Rydberg blockade on a 15-site patch of the Lieb lattice, at detuning Δ = −1

15 atoms sit on a square grid of spacing 1 (dots are empty):
  1  .  2  .  3  .  4
  5  6  7  8  9 10 11
  .  . 12  . 13  .  .
  .  . 14  . 15  .  .
A radius of 1.6 blockades 24 pairs: 1–5, 1–6, 2–6, 2–7, 2–8, 3–8, 3–9, 3–10, 4–10, 4–11, 5–6, 6–7, 6–12, 7–8, 7–12, 8–9, 8–12, 8–13, 9–10, 9–13, 10–11, 10–13, 12–14, 13–15. No such pair may be doubly excited. In units of half the Rabi frequency, H = −Σ σˣᵢ − Δk on the allowed configurations, where k counts excited atoms and Δ = −1. Bound the lowest energy E₀.

Bounds, including those on Hψ/ψ, ⟨k⟩ and the cliques' levels, are rounded outwards (lower ones down, upper ones up). Widths come from the printed bounds.

Keeping the blockade only inside the cliques {1,5,6}, {2,7,8}, {3,9,10}, {4,11}, {12,14}, {13,15} enlarges the space, which can only lower the energy. Each clique is then a superatom whose drive grows as √size, with lowest level −(−1 + √(1 + 4×3))/2 > −1.303 and −(−1 + √(1 + 4×2))/2 = −1, so E₀ ≥ −3×1.303 − 3×1 = −6.909.

Off-diagonal elements are ≤ 0, so E₀ ≥ min Hψ/ψ for any ψ > 0 (Barta). The N(k) configurations with k excitations leave at most F(k) atoms free to be excited. Take ψ = 0.45ᵏ. Then Hψ/ψ (last column) is lowest for an excited set that leaves the most free:
k | N | such a set | its free atoms | F | −k/0.45 + k − 0.45F ≥
0 | 1 | {} | {1…15} | 15 | −6.75
1 | 15 | {14} | {1…11,13,15} | 13 | −7.08
2 | 81 | {14,15} | {1…11} | 11 | −7.4
3 | 202 | {1,14,15} | {2,3,4,7…11} | 8 | −7.27
4 | 252 | {1,2,12,15} | {3,4,9,10,11} | 5 | −7.14
5 | 153 | {1,2,3,4,12} | {13,15} | 2 | −7.02
6 | 36 | {1,2,3,4,12,13} | {} | 0 | −7.34
So this ψ gives E₀ ≥ −7.40. From above, ψ = 0.45ᵏ weights the rows by N×0.2025ᵏ ≈ 1, 3.04, 3.32, 1.68, 0.424, 0.0521, 0.00248. The unrounded weights give ⟨k⟩ ≥ 1.753, so E₀ ≤ −(−1 + 2/0.45)⟨k⟩ ≤ −6.03.

Now let ψ be any function of k. Barta gives E₀ ≥ −7.21 if every ratio r(k) = ψ(k+1)/ψ(k) has F(k)r(k) ≤ 7.21 + k − k/r(k−1). Rounding each down:
  r(0) = 7.21/15 → 0.4806
  r(1) = (7.21 + 1 − 1/0.4806)/13 → 0.4714
  r(2) = (7.21 + 2 − 2/0.4714)/11 → 0.4515
  r(3) = (7.21 + 3 − 3/0.4515)/8 → 0.4456
  r(4) = (7.21 + 4 − 4/0.4456)/5 → 0.4466
  r(5) = (7.21 + 5 − 5/0.4466)/2 → 0.5071
and finally 7.21 + 6 − 6/0.5071 ≈ 1.4 ≥ 0. This is a tridiagonal eigenproblem with squared off-diagonals (k+1)F(k) = 15, 26, 33, 32, 25, 12. Rayleigh's upper bound replaces F(k) by its mean (k+1)N(k+1)/N(k), giving 15, 2²×81/15 ≈ 21.6, 3²×202/81 ≈ 22.4, 4²×252/202 ≈ 20.0, 5²×153/252 ≈ 15.2, 6²×36/153 ≈ 8.47.

Or each excited atom brings its own factor:
atoms | neighbours | factor | true occupation ≈
14, 15 | 14: {12} | 0.56 | 0.21
1, 4, 5, 11 | 1: {5,6} | 0.45 | 0.15
2, 3 | 2: {6,7,8} | 0.48 | 0.15
7, 9 | 7: {2,6,8,12} | 0.42 | 0.09
12, 13 | 12: {6,7,8,14} | 0.48 | 0.09
6, 10 | 6: {1,2,5,7,12} | 0.37 | 0.04
8 | 8: {2,3,7,9,12,13} | 0.37 | 0.04
Of the 740 configurations, none is worse than the first of these three:
  none excited, all free: −4×0.45 − 4×0.48 − 3×0.37 − 2×0.42 − 2×0.56 ≥ −6.790
  {1,4,7,9,14,15} excited, none free: 6 − 2/0.45 − 2/0.42 − 2/0.56 ≥ −6.778
  {1,3,4,7,13,14} excited, none free: 6 − 2/0.45 − 2/0.48 − 1/0.42 − 1/0.56 ≥ −6.778
So E₀ ≥ −6.790, against −7.40 with one factor.

Barta's and Rayleigh's bounds, each optimized separately, with parameters counted after symmetry and widths relative to the 6.179 that driving provably gains:
  ψ(k), from the two tridiagonal eigenvalues (6 parameters): [−7.2072, −6.0543], 19%
  a factor per excited atom (7 parameters): [−6.7771, −6.1719], 9.8%
  × a function of k (12 parameters): [−6.5419, −6.1731], 6.0%
  × a factor per free atom (17 parameters): [−6.2112, −6.1788], 0.52%
  × pair factors at distance 2 in the blockade graph (29 parameters): [−6.1989, −6.1788], 0.33%
  eigenvector (all 740 configurations): [−6.1791, −6.1790]

Elsewhere ψ(k) gives [−3.37, −3.10] at Δ = −4, [−9.74, −8.12] at Δ = 0, [−17.13, −15.54] at Δ = 2 and [−120.61, −120.42] at Δ = 20. For large Δ the ends approach −6Δ − 12/Δ and −6Δ − 8.47/Δ.